Freezing one spin at a time: a lower bound for the diphenylmethyl cation in the Hubbard model

The neutral parent is C₁₃H₁₁, with the SMILES [CH](c1ccccc1)c1ccccc1. Its 13 carbons, numbered in that order, have one π orbital each, and the 14 bonds are 1–2–…–7, 8–9–10–11–12–13, 1–8, 2–7 and 8–13. The Hamiltonian is H = −t Σ hᵢⱼ + U Σ nᵢ↑nᵢ↓, where hᵢⱼ = Σσ (c†ᵢσ cⱼσ + h.c.) hops along a bond. Here t = 1 and U = 3, so energies are in units of t.

We bound E₀, the lowest energy of this finite lattice model with 12 π electrons, from below using only 13×13 matrices.

Bounds are rounded outwards (lower ones down, upper ones up), unless marked “about”. Gaps and percentages come from the printed numbers.

The Hückel levels are ±2.236, ±2, ±1.414, ±1 (three times) and 0, so 12 free electrons close a shell below a gap of 1.000. Minimizing the one-body part and the interaction separately gives about −17.30. From above, the best determinant found, which breaks spin symmetry with |n↑ − n↓| up to 0.52, gives −9.109 and a matrix-product state of bond dimension 200 gives E₀ ≤ −10.754, a correlation energy of 1.645.

Every multiplet has a state with six electrons of each spin. Write H = H↑ + H↓, where H↑ has the up spins' one-body terms and half of the interaction. The down electrons don't move in H↑ (a Falicov–Kimball model), so its minimum is found by freezing them on six atoms, raising those by 1.5, and filling the lowest six levels. H↓ has the same minimum. There are 1,716 patterns, in 324 symmetry classes, and all were bounded in interval arithmetic in 0.04 s. These are the lowest eight and the highest two. A bond is cut if just one of its ends holds a frozen electron.

frozen on | equivalent patterns | bonds cut | moving electrons there | energy ≥
{1, 3, 5, 7, 9, 13} | 2 | 12 | 1.29 | −5.8586
{1, 3, 5, 7, 9, 11} | 4 | 12 | 1.30 | −5.8454
{1, 3, 5, 7, 10, 12} | 2 | 12 | 1.31 | −5.7818
{3, 5, 7, 9, 11, 13} | 1 | 12 | 1.30 | −5.7564
{1, 3, 5, 7, 9, 12} | 4 | 12 | 1.39 | −5.7361
{1, 3, 5, 7, 8, 10} | 4 | 11 | 1.34 | −5.7311
{1, 3, 5, 7, 9, 10} | 4 | 10 | 1.37 | −5.7165
{1, 3, 7, 8, 10, 12} | 2 | 11 | 1.33 | −5.7030
{3, 4, 5, 6, 7, 8} | 2 | 5 | 1.61 | −4.8537
{2, 3, 4, 5, 6, 7} | 2 | 1 | 2.27 | −4.7747

With {1, 3, 5, 7, 9, 13} frozen, the filled levels are −1.744, −1.501, −1.030, −0.583 and −0.500 (twice), and the next is 1.063. Before rounding, the filled levels add up to the table's first energy, so E₀ ≥ 2×(−5.8586) = −11.7172. That closes 85% of the distance from −17.30 to the upper bound and leaves 59% of the correlation energy.

Nothing yet makes the frozen and the moving electrons share one density, as the two spins do at Sᶻ = 0 in any multiplet. Adding Σ wᵢ(nᵢ↑ − nᵢ↓) to H↑ and subtracting it from H↓ leaves H unchanged, and keeps the halves mirror images. A moving electron now pays wᵢ and a frozen one −wᵢ. The table gives mean densities per spin and atom for the pattern above, each rounded on its own, and tuned values of w, with w₁ = 0.

equivalent atoms | frozen | moving | trial state | w
1 | 1 | 0.17 | 0.38 | 0
2, 8 | 0 | 0.71 | 0.47 | 0.15
3, 7, 9, 13 | 1 | 0.22 | 0.46 | 0.08
4, 6, 10, 12 | 0 | 0.71 | 0.48 | 0.11
5, 11 | 1/2 | 0.35 | 0.46 | 0.09

lowest patterns now | bonds cut | filled levels' sum ≥ | Σw over the pattern | energy ≥
{2, 3, 5, 6, 8, 10} | 10 | −4.9440 | 0.69 | −5.6340
{3, 5, 7, 8, 10, 12} | 13 | −5.0139 | 0.62 | −5.6339
{1, 3, 7, 8, 10, 12} | 11 | −5.1027 | 0.53 | −5.6327
{1, 2, 4, 6, 9, 11} | 11 | −5.0916 | 0.54 | −5.6316
{1, 3, 5, 7, 10, 12} | 12 | −5.1613 | 0.47 | −5.6313
{1, 3, 5, 7, 8, 10} | 11 | −5.1202 | 0.51 | −5.6302

So E₀ ≥ 2×(−5.6340) = −11.2680, and the gap shrinks by 47%, to 31% of the correlation energy. For other U and electron numbers N the same steps give:

U | N | a lowest pattern at w = 0 | bonds cut | E₀ ≥ | with tuned w | E₀ ≤ (determinant)
−4 | 12 | {2, 4, 6, 8, 10, 12} | 14 | −33.321 | −32.891 | −30.525
0.5 | 12 | {1, 3, 5, 7, 9, 13} | 12 | −16.090 | −15.982 | −15.899
2 | 12 | {1, 3, 5, 7, 9, 13} | 12 | −13.169 | −12.811 | −11.713
4 | 12 | {1, 3, 5, 7, 9, 13} | 12 | −10.566 | −10.112 | −7.384
8 | 12 | {1, 3, 5, 7, 9, 13} | 12 | −7.764 | −7.440 | −4.478
16 | 12 | {1, 3, 5, 7, 9, 13} | 12 | −5.574 | −5.490 | −3.046
3 | 10 | {1, 3, 4, 6, 7} | 6 | −12.553 | −12.122 | −10.001
3 | 14 | {2, 4, 5, 6, 8, 10, 12} | 12 | −8.718 | −8.268 | −6.109